Concavity between exact solutions for a sextic potential on the line

(a) A particle on the line has H = −d²/dx² + V with V = 9x⁶ + 3x⁴ − 67x²/4 (ħ²/2m = 1). E₀ is its lowest energy. Enclose E₀ using nearby potentials whose lowest states are known in closed form.
(b) As in (a), with V = 9x⁶ + 12x⁴ − 13x².

Bounds, including those on roots, are rounded outwards (lower ones down, upper ones up). Gaps and percentages come from the rounded numbers as printed.

(a) The ground state has no node, so work among even states. By symmetry all formulas are written for x > 0.

Let λ be the coefficient of x² in V, here −67/4. The lowest level E(λ) is a minimum of linear functions, so it is concave. With φ = e^(−3x⁴/4 − x²/4),
  Hφ = [(λ + 35/4)x² + 1/2]φ
  H(x²φ) = [(λ + 83/4)x⁴ + 5x²/2 − 2]φ
  H(x⁴φ) = [(λ + 131/4)x⁶ + 9x⁴/2 − 12x²]φ
At λ = −12N − 35/4, H keeps polynomials of degree N in x², times φ. The N + 1 eigenfunctions so found have at most N nodes in x > 0, so they are the lowest.

N = 0, λ = −35/4: E = 1/2.

N = 1, λ = −83/4: the matrix [[1/2, −2], [−12, 5/2]] has the characteristic polynomial (2E + 7)(2E − 13)/4, with lowest root −7/2.

N = 2, λ = −131/4: the matrix [[1/2, −2, 0], [−24, 5/2, −12], [0, −12, 9/2]] has the characteristic polynomial E³ − 15E²/2 − 709E/4 + 2259/8, with lowest root between −10.9818 and −10.9817.

The chord from N = 0 to 1 lies under the curve, so E₀ ≥ (1/3)(0.5) + (2/3)(−3.5) ≥ −2.1667. The chord from N = 2 to 1, continued, lies over it: E₀ ≤ (4/3)(−3.5) − (1/3)(−10.9818) ≤ −1.006.

A trial state does better. Take ψ = (1 + 9x²/2)φ with φ = e^(−9x²/4), so that ψ′/φ = 9x/2 − 81x³/4. Averaging over the normalized φ², ⟨xⁿ⁺²⟩/⟨xⁿ⟩ = (n + 1)/9, so ⟨x²⟩ = 1/9, ⟨x⁴⟩ = 1/27, ⟨x⁶⟩ = 5/243, ⟨x⁸⟩ = 35/2187 and ⟨x¹⁰⟩ = 35/2187. Then
  norm = ⟨81x⁴/4 + 9x² + 1⟩ = 3/4 + 1 + 1 = 11/4
  kinetic = ⟨6561x⁶/16 − 729x⁴/4 + 81x²/4⟩ = 135/16 − 27/4 + 9/4 = 63/16
  potential = ⟨729x¹⁰/4 + 567x⁸/4 − 4851x⁶/16 − 591x⁴/4 − 67x²/4⟩ = 35/12 + 245/108 − 2695/432 − 197/36 − 67/36 = −3623/432
and E₀ ≤ (63/16 − 3623/432)/(11/4) = −961/594 < −1.6178.

So −2.1667 ≤ E₀ ≤ −1.6178, a gap of 10% of the zero-point energy (5.32). Numerically (uncertified) E₀ ≈ −1.85178. On the same scale the lower bound misses it by 5.9%, and the upper bounds −1.0060 and −1.6178 by 16% and 4.4%.

(b) Let λ be the coefficient of x² in V, here −13. With φ = e^(−3x⁴/4 − x²),
  Hφ = [(λ + 5)x² + 2]φ
  H(x²φ) = [(λ + 17)x⁴ + 10x² − 2]φ
  H(x⁴φ) = [(λ + 29)x⁶ + 18x⁴ − 12x²]φ
At λ = −12N − 5, H keeps polynomials of degree N in x², times φ.

N = 0, λ = −5: E = 2.

N = 1, λ = −17: the matrix [[2, −2], [−12, 10]] has the characteristic polynomial E² − 12E − 4, with lowest root 6 − 2√10, between −0.3246 and −0.3245.

N = 2, λ = −29: the matrix [[2, −2, 0], [−24, 10, −12], [0, −12, 18]] has the characteristic polynomial E³ − 30E² + 44E + 792, with lowest root between −4.2112 and −4.2111.

The chord from N = 0 to 1 lies under the curve, so E₀ ≥ (1/3)(2) + (2/3)(−0.3246) ≥ 0.4502. The chord from N = 2 to 1, continued, lies over it: E₀ ≤ (4/3)(−0.3245) − (1/3)(−4.2112) ≤ 0.9711.

A trial state does better. Take ψ = (1 + 5x²/2)φ with φ = e^(−5x²/2), so that ψ′/φ = −25x³/2. Averaging over the normalized φ², ⟨xⁿ⁺²⟩/⟨xⁿ⟩ = (n + 1)/10, so ⟨x²⟩ = 1/10, ⟨x⁴⟩ = 3/100, ⟨x⁶⟩ = 3/200, ⟨x⁸⟩ = 21/2000 and ⟨x¹⁰⟩ = 189/20000. Then
  norm = ⟨25x⁴/4 + 5x² + 1⟩ = 3/16 + 1/2 + 1 = 27/16
  kinetic = ⟨625x⁶/4⟩ = 75/32
  potential = ⟨225x¹⁰/4 + 120x⁸ − 49x⁶/4 − 53x⁴ − 13x²⟩ = 1701/3200 + 63/50 − 147/800 − 159/100 − 13/10 = −4103/3200
and E₀ ≤ (75/32 − 4103/3200)/(27/16) = 3397/5400 < 0.6291.

So 0.4502 ≤ E₀ ≤ 0.6291, a gap of 5.5% of the zero-point energy (3.28). Numerically (uncertified) E₀ ≈ 0.56837. On the same scale the lower bound misses it by 3.6%, and the upper bounds 0.9711 and 0.6291 by 12% and 1.9%.